Proving the ground-state spin of a dimer of σ-, π- and δ-bonded ions with 10 electrons as the hopping varies

The cluster has eight orbitals and 10 electrons, with model parameters in eV:
- ions A and B: orbitals σ, π, π′ and δ at ε = 0; U = 3, J = 0.7
Each atom has Σ εᵢnᵢ + U Σ nᵢ↑nᵢ↓, plus Kanamori's (U − 5J/2)nᵢnⱼ − 2J Sᵢ·Sⱼ + J(c†ᵢ↑c†ᵢ↓cⱼ↓cⱼ↑ + h.c.) for each pair of its orbitals. The hopping −t Σσ (c†ᵢσ cⱼσ + h.c.) has t = 2 for A(σ)–B(σ); t = 1 for A(π)–B(π) and A(π′)–B(π′); t = 0.25 for A(δ)–B(δ).

Let H(λ) be this Hamiltonian with every hopping multiplied by λ. E(S) is the finite model's lowest energy with 10 electrons and total spin S. Which spin is lowest at each point of 0.4 ≤ λ ≤ 1?

Lower bounds are rounded down, intervals where the spin is proved are rounded inwards, and those that contain a crossing outwards. Percentages come from the printed intervals.

Values on a grid prove nothing in between, but each E is a minimum of functions linear in λ, and so is concave. It therefore lies above the chord through any two lower bounds, between their points, and below the straight line ⟨H(λ)⟩ of any one trial state, whose slope is that state's hopping energy per unit λ. The lower bounds below come from verified Cholesky factorizations (the numbers of multiplets are 1176 for S = 0, 420 for S = 2 and 28 for S = 3; 11 s in all), and the lines from the lowest state at each point, rounded upwards.

λ | E(0) ≥ | line above E(0) | E(2) ≥ | line above E(2) | E(3) ≥ | line above E(3) | other spins ≥
0.4 | 25.8029 | 26.9933 − 2.9757λ | 25.7177 | 26.8262 − 2.7709λ | 25.5683 | 26.692 − 2.8089λ | 25.8513
0.6 | 25.0673 | 27.6766 − 4.3486λ | 25.0492 | 27.6278 − 4.2975λ | 24.9946 | 26.7409 − 2.9104λ | 25.1521
0.637 | 24.9021 | 27.818 − 4.5773λ | 24.8871 | 27.7302 − 4.4631λ | 24.8867 | 26.7469 − 2.9201λ | 24.9992
0.7 | 24.6021 | 28.0619 − 4.9424λ | 24.5981 | 27.8904 − 4.7031λ | 24.7023 | 26.7558 − 2.9334λ | 24.7066
0.72 | 24.5021 | 28.1394 − 5.0515λ | 24.5034 | 27.9374 − 4.7693λ | 24.6436 | 26.7583 − 2.9369λ | 24.6085
0.8 | 24.0816 | 28.4442 − 5.4532λ | 24.1124 | 28.1074 − 4.9935λ | 24.4081 | 26.7671 − 2.9486λ | 24.1972
1 | 22.9087 | 29.1311 − 6.2223λ | 23.0740 | 28.4265 − 5.3523λ | 23.8164 | 26.7833 − 2.9668λ | 23.0690

The lines above E(0) from λ = 0.8 and 1 meet at λ ≈ 0.89312, at a height of 23.5738. The nearest rival chord, under E(2), is at 23.6289 there and clears both ends too, so S = 0 on that whole interval. Between λ = 0.7 and 0.637, the chord under E(3) minus the line 27.8904 − 4.7031λ above E(2) goes from 0.10407 to −0.0078253, which gives S = 2 from 0.7 down to 0.642. Between λ = 0.72 and 0.7, the chord under E(2) minus the line 28.1394 − 5.0515λ above E(0) goes from 0.00108 to −0.00525, which gives S = 0 from 0.72 down to 0.7166. The points were chosen one at a time, each near the middle of a long stretch that was still open. Using every interval's chords and the lines from its two ends, they decide this much:

point added | proved | share of the range left open
0.4 and 1 | S = 3 on (0.4, 0.493); S = 0 on (0.91, 1) | 70%
0.8 | S = 3 on (0.4, 0.523); S = 0 on (0.779, 1) | 43%
0.6 | S = 3 on (0.4, 0.63); S = 0 on (0.761, 1) | 22%
0.7 | S = 3 on (0.4, 0.634); S = 2 on (0.64, 0.707); S = 0 on (0.749, 1) | 8.0%
0.72 | S = 3 on (0.4, 0.634); S = 2 on (0.64, 0.713); S = 0 on (0.717, 1) | 1.7%
0.637 | S = 3 on (0.4, 0.6371); S = 2 on (0.6374, 0.7139); S = 0 on (0.7166, 1) | 0.50%

The septet and the quintet cross somewhere in 0.6371 ≤ λ ≤ 0.6374. At λ = 0.637 their lines' slopes are −2.9201 and −4.4631, so raising λ favours the quintet. The quintet and the singlet cross somewhere in 0.7139 ≤ λ ≤ 0.7166. At λ = 0.72 their lines' slopes are −4.7693 and −5.0515, so raising λ favours the singlet.